Young-diagram inequalities for an SU(4) strip with three sites, one square and four pentagons per cell

For each n ∈ ℤ, the sites aₙ, bₙ and cₙ have four states (colours), P swaps two sites, and

H = Σₙ [P(aₙ, bₙ) + 2 [P(aₙ, cₙ) + P(cₙ, bₙ₊₁) + P(bₙ, aₙ₊₁)] + P(cₙ, cₙ₊₁)].

Bound the ground-state energy per cell, e, in exact rationals.

Bounds are rounded outwards (lower ones down, upper ones up), but values after ≈ are rounded to the nearest. The gap and percentages come from the printed bounds.

Averaged over n, let x = ⟨P(aₙ, bₙ)⟩, y = ⟨P(aₙ, cₙ) + P(cₙ, bₙ₊₁)⟩/2, z = ⟨P(bₙ, aₙ₊₁)⟩ and u = ⟨P(cₙ, cₙ₊₁)⟩, so that e = x + 4y + 2z + u. A block here is two groups of sites, with one coupling inside each and one between them. The sum P(A) of all swaps in a group equals Σ(column − row) over the boxes of its Young diagram, which has at most four rows and is written by row lengths. The swaps across are P(A; B) = P(A ∪ B) − P(A) − P(B), and α⊗β → γ gives the diagrams of A, B and A ∪ B. A block's lowest level, averaged over its images under the lattice's symmetries, is a linear inequality on the means, and a linear program combines these.

Single bonds give x ≥ −1, y ≥ −1, z ≥ −1 and u ≥ −1, so e ≥ −1 − 4 − 2 − 1 = −8. Such blocks of three or four gain nothing without uncoupled pairs.

Blocks of five sites:
- P(c₁, a₂, b₃, c₃; c₂) is least for [211]⊗[1] → [2111], at −5 + 2 = −3, so y + u ≥ −3/2 (the last optimum had −2).
Then e = x + 3y + (y + u) + 2z ≥ −1 − 3 − 3/2 − 2 = −15/2 = −7.5. An optimal point is x = −1, y = −1, z = −1, u = −1/2. Such blocks of six gain nothing without uncoupled pairs.

Bring in the uncoupled p = ⟨P(bₙ, cₙ) + P(cₙ, aₙ₊₁)⟩/2, which must cancel in the end:
- 2P(b₁, b₂, c₂; c₁, a₂) − P(c₁, a₂) is least for [111]⊗[2] → [2111], at 2(−5 + 3 − 1) − 1 = −7, tied with [21]⊗[11] → [2111] and [21]⊗[2] → [221], so 2x + 4y + 2z + 2u + p ≥ −7.
- 2P(b₁, c₁; a₁) − P(b₁, c₁) is least for [11]⊗[1] → [111], at 2(−3 + 1) − (−1) = −3, tied with [2]⊗[1] → [21], so 2x + 2y − p ≥ −3.
- 2P(c₁, a₂; c₂) − P(c₁, a₂) is least for [11]⊗[1] → [111], at 2(−3 + 1) − (−1) = −3, tied with [2]⊗[1] → [21], so 2y + 2u − p ≥ −3.
Then e = (1/3)(2x + 4y + 2z + 2u + p) + (1/6)(2x + 2y − p) + 2y + (1/6)(2y + 2u − p) + (4/3)z ≥ −7/3 − 1/2 − 2 − 1/2 − 4/3 = −20/3 ≈ −6.6667. An optimal point is x = −1/3, y = −1, z = −1, u = −1/3, p = 1/3.

Bring in the uncoupled q = ⟨P(bₙ, cₙ₊₁) + P(cₙ, aₙ₊₂)⟩/2, which must cancel in the end:
- P(c₁, a₂, a₃, c₃; b₂, c₂) is least for [211]⊗[2] → [2211], at −5 + 2 − 1 = −4, tied with [22]⊗[11] → [2211], [22]⊗[2] → [222] and [31]⊗[11] → [3111], so x + 2y + z + 2u + p + q ≥ −4.
- P(c₁, a₂, a₃, c₃; b₂) is least for [211]⊗[1] → [2111], at −5 + 2 = −3, so x + y + z + q ≥ −3.
- 2P(c₁, a₂, c₃; b₂, c₂) − P(b₂, c₂) is least for [111]⊗[2] → [2111], at 2(−5 + 3 − 1) − 1 = −7, tied with [21]⊗[11] → [2111] and [21]⊗[2] → [221], so 2x + 4y + 4u − p + 2q ≥ −7.
- 2P(b₁, c₂; a₂) − P(b₁, c₂) is least for [11]⊗[1] → [111], at 2(−3 + 1) − (−1) = −3, tied with [2]⊗[1] → [21], so 2y + 2z − q ≥ −3.
Then e = (1/4)(x + 2y + z + 2u + p + q) + (1/4)(x + y + z + q) + (1/8)(2x + 4y + 4u − p + 2q) + (1/8)(2x + 2y − p) + y + (3/4)(2y + 2z − q) ≥ −1 − 3/4 − 7/8 − 3/8 − 1 − 9/4 = −25/4 = −6.25. An optimal point is x = −3/8, y = −1, z = −7/8, u = −1/8, p = 1/4, q = −3/4.

All two-group blocks of up to six among seven consecutive sites (ordered a₁, b₁, c₁, a₂, …), with 12 unknowns, give e ≥ −6.0720 from 12 inequalities, a separate certificate that is not printed. The uncoupled p and q were picked with hindsight, by trying subsets of the means in this program's certificate.

From above, take products of antisymmetrized blocks. A swap is −1 inside one, and between blocks its mean is the chance of equal colours. Periods of 1, 2, 3 and 4 cells were searched.
- Single sites, repeated every two cells: give colour 1 to a₁, a₂, colour 2 to b₁, c₁ and colour 3 to b₂, c₂. Then x = 0, y = 0, z = 0 and u = 0, so e ≤ 0.
- Pairs, repeated every four cells: antisymmetrize b₁a₂ in colours {1, 2}, c₁b₂ in colours {1, 2}, c₂b₃ in colours {3, 4}, a₃c₃ in colours {1, 2}, a₄c₄ in colours {3, 4} and b₄a₅ in colours {3, 4}. Then x = (2×0 + 2×1/2)/4 = 1/4, y = (4×0 − 4×1)/8 = −1/2, z = (−2×1 + 2×1/2)/4 = −1/4 and u = 0, so e ≤ −9/4 = −2.25.
- Up to four sites, repeated every four cells: antisymmetrize a₁c₁b₂a₃ in a singlet, b₁a₂c₂b₃ in a singlet and c₃a₄b₄c₄ in a singlet. Then x = (3×1/4 − 1)/4 = −1/16, y = (−6×1 + 2×1/4)/8 = −11/16, z = (−2×1 + 2×1/4)/4 = −3/8 and u = (3×1/4 − 1)/4 = −1/16, so e ≤ −29/8 = −3.625.

Numerically, weighted clusters of 8 sites certify e ≥ −5.711 (0.5 s for the best cluster tried), and a matrix-product state of bond dimension 32 certifies e ≤ −4.370 (12 s). The gap between the rational bounds −6.0720 (from all two-group blocks) and −29/8 is 2.45, about 38% of the best upper bound's depth below the infinite-temperature energy of 2.

The matrix-product state has x = −0.285, y = −0.664, z = −0.643, u = −0.141, p = 0.162 and q = −0.0001 (uncertified).

With coupling J on the x and u bonds, e = Jx + 4y + 2z + Ju. Leaving out the uncoupled pairs, the inequalities above give:

J | optimal x, y, z, u | e ≥
0 to 4 | −1, −1, −1, −1/2 | −6 − (3/2)J
4 to 8 | −1, −1/2, −1, −1 | −4 − 2J